Casimir inequalities for the spin-½ Heisenberg triangular tube

Each cell n ∈ ℤ has spins aₙ, bₙ and cₙ of length ½ (ħ = 1), and

H = Σₙ [aₙ·aₙ₊₁ + bₙ·bₙ₊₁ + cₙ·cₙ₊₁ + aₙ·bₙ + bₙ·cₙ + aₙ·cₙ].

Bound the ground-state energy per cell, e, in exact rationals by adding angular momenta.

Bounds and percentage ranges are rounded outwards (lower ends down, upper ends up). The gap and percentages come from the printed bounds.

Averaged over n, let x = ⟨aₙ·aₙ₊₁ + bₙ·bₙ₊₁ + cₙ·cₙ₊₁⟩/3 and y = ⟨aₙ·bₙ + aₙ·cₙ + bₙ·cₙ⟩/3, so that e = 3x + 3y. A block here is two groups of spins, with one coupling inside each and one between them. The pairs in a group of total length A add up to [A(A + 1) − Σs(s + 1)]/2, and groups of lengths A ≥ B have a scalar product in [−B(A + 1), AB]. A block's lowest level, averaged over its images under the lattice's symmetries, is a linear inequality on the means, and a linear program combines these.

Single bonds give x ≥ −3/4 and y ≥ −3/4, so e ≥ −9/4 − 9/4 = −9/2 = −4.5.

Blocks of three spins:
- a₂·(a₁ + a₃) ≥ −½×(1 + 1), so x ≥ −1/2 (the last optimum had −3/4).
- (a₁ + b₁ + c₁)² ≥ 3/4 (spin ½ or more) puts its three pairs' sum at or above (3/4 − 3×3/4)/2, so y ≥ −1/4 (was −3/4).
Then e = 3x + 3y ≥ −3/2 − 3/4 = −9/4 = −2.25. An optimal point is x = −1/2, y = −1/4. Such blocks of four, five or six gain nothing in x and y alone.

Bring in the uncoupled p = ⟨aₙ·bₙ₊₁ + aₙ·cₙ₊₁ + bₙ·aₙ₊₁ + bₙ·cₙ₊₁ + cₙ·aₙ₊₁ + cₙ·bₙ₊₁⟩/6 and q = ⟨aₙ·aₙ₊₂ + bₙ·bₙ₊₂ + cₙ·cₙ₊₂⟩/3, which must cancel in the end:
- With a₁ + b₂ + c₂ + a₃ of length 0, 1 or 2, 4 a₂·(a₁ + b₂ + c₂ + a₃) + a₁·b₂ + a₁·c₂ + a₁·a₃ + b₂·c₂ + b₂·a₃ + c₂·a₃ is at least 0 − 3/2 = −3/2, −4 − 1/2 = −9/2 or −6 + 3/2 = −9/2, so 8x + 9y + 4p + q ≥ −9/2.
- With b₁ + c₁ of length 0 or 1, −2 a₂·(b₁ + c₁) + b₁·c₁ is at least 0 − 3/4 = −3/4 or −1 + 1/4 = −3/4, so y − 4p ≥ −3/4.
- a₁·a₃ ≤ ½×½, so q ≤ 1/4.
Then e = (3/5)x + (3/10)(8x + 9y + 4p + q) + (3/10)(y − 4p) − (3/10)q ≥ −3/10 − 27/20 − 9/40 − 3/40 = −39/20 = −1.95. An optimal point is x = −1/2, y = −3/20, p = 3/20, q = 1/4.

All two-group blocks of up to six among seven consecutive spins (ordered a₁, b₁, c₁, a₂, …), with 5 unknowns, stay at −39/20. The uncoupled p and q were picked with hindsight, by trying subsets of the means in this program's certificate.

From above, take products of blocks in which two groups at full length are coupled to their least total spin. The projection theorem gives the moments, and a bond between blocks has their product. Periods of 1, 2 and 3 cells were searched.
- Single spins, repeated every two cells: point a₁, b₁, c₂ up and c₁, a₂, b₂ down. Then x = −1/4 and y = (2×1/4 − 4×1/4)/6 = −1/12, so e ≤ −1.
- Pairs, repeated every two cells: couple a₁ with a₂ to a singlet, so that ⟨a₁·a₂⟩ = −3/4; point b₁, c₂ up and c₁, b₂ down. Then x = (−3/4 + 0 − 4×1/4)/6 = −7/24 and y = (4×0 − 2×1/4)/6 = −1/12, so e ≤ −9/8 = −1.125.
- Up to four spins, repeated every two cells: couple a₁ with a₂ to a singlet, so that ⟨a₁·a₂⟩ = −3/4; couple b₁ + c₂ (spin 1) with c₁ + b₂ (spin 1) to a singlet, so that, for example, ⟨b₁·c₁⟩ = −1/2. Then x = (−3/4 + 3×0 − 2×1/2)/6 = −7/24 and y = (4×0 − 2×1/2)/6 = −1/6, so e ≤ −11/8 = −1.375.

Numerically, weighted clusters of 13 spins certify e ≥ −1.818 (0.8 s for the best cluster tried), and a matrix-product state of bond dimension 32 certifies e ≤ −1.706 (1 s). The gap between the rational bounds −39/20 and −11/8 is 0.575, about 34% of |e| ≈ 1.706. By the numerical bounds, the rational lower bound's own error is 22 to 43% of that gap.

The matrix-product state has x = −0.379, y = −0.190, p = 0.103 and q = 0.154 (uncertified). Its excess over −39/20, which includes its own error, is the sum of each inequality's slack times its multiplier:

inequality | slack | multiplier | product
x ≥ −1/2 | 0.121 | 3/5 | 0.073
8x + 9y + 4p + q ≥ −9/2 | 0.324 | 3/10 | 0.097
y − 4p ≥ −3/4 | 0.148 | 3/10 | 0.044
q ≤ 1/4 | 0.096 | 3/10 | 0.029

These products, from the rounded means, add up to 0.243.